The saturation field of the spin-(1, ½) XXZ bond-alternating chain with single-ion anisotropy

Each cell n ∈ ℤ has spins aₙ and bₙ of lengths 1 and ½ (ħ = 1), and

H = H₀ − h Sᶻ_total, with H₀ = Σₙ [aˣₙbˣₙ + aʸₙbʸₙ + 0.25 [aᶻₙbᶻₙ + (aᶻₙ)²] + 0.5 (bˣₙaˣₙ₊₁ + bʸₙaʸₙ₊₁) + 0.125 bᶻₙaᶻₙ₊₁].

Bracket h_sat, the least h at which the polarized state is a ground state.

Upper bounds are rounded up.

The polarized state has ⟨H₀⟩ = 0.25 × 1/2 + 0.125 × 1/2 + 0.25 × 1 = 0.4375 per cell. A magnon (one spin lowered by a step) of momentum k costs an eigenvalue of h + T, where the Hermitian matrix T has

T_aa = −0.4375, T_bb = −0.375, T_ab = √2 (0.5 + 0.25 e^(−ik)).

With u = cos k, det(h + T) = h² − 0.8125h − 0.5u − 59/128. This is h² − 0.8125h − 123/128 at k = 0 and h² − 0.8125h + 5/128 at k = π. Over all k, the largest root in h occurs at k = 0. Below it a magnon lowers the energy, so h_sat ≥ h₁ = (13 + √1153)/32 ≈ 1.46737.

For each spin let ν = s − Sᶻ and β = S⁺/√(2s). Then, summing the quadratic form over sites, H = const + β†(h + T)β + V, with

V = Σₙ [0.25 ν(aₙ)ν(bₙ) + 0.125 ν(bₙ)ν(aₙ₊₁) + (h + 0.0625) ν(aₙ)(ν(aₙ) − 1)/2].

Every part is nonnegative at h₁, so h_sat = h₁ exactly.

For comparison, H is the sum of the translates of

K = aˣ₁bˣ₁ + aʸ₁bʸ₁ + (1/4) aᶻ₁bᶻ₁ + (1/2) (bˣ₁aˣ₂ + bʸ₁aʸ₂) + (1/8) [bᶻ₁aᶻ₂ + (aᶻ₁)² + (aᶻ₂)²] − h[(1/2) (aᶻ₁ + aᶻ₂) + bᶻ₁],

whose polarized state lies below all its states with 1, 2, 3 and 4 magnons beyond h ≈ 1.5453, 1.092, 0.772 and 0.498 respectively (no larger number needs more than the highest of these), so h_sat ≤ 1.546. Adding to K the best terms that cancel between translates gives 1.46738.

With coupling g on (aᶻₙ)², the cluster a₁…a₃ confirms each h₁ as h_sat to 0.00001:

g | h₁ | reached at
−0.25 | (5 + √1201)/32 ≈ 1.2392 | k = 0
0.125 | (11 + √1153)/32 ≈ 1.4049 | k = 0
0.375 | (15 + 3√129)/32 ≈ 1.5335 | k = 0
0.5 | (17 + √1177)/32 ≈ 1.6034 | k = 0
0.75 | (21 + 3√137)/32 ≈ 1.7536 | k = 0
1 | (25 + √1321)/32 ≈ 1.9170 | k = 0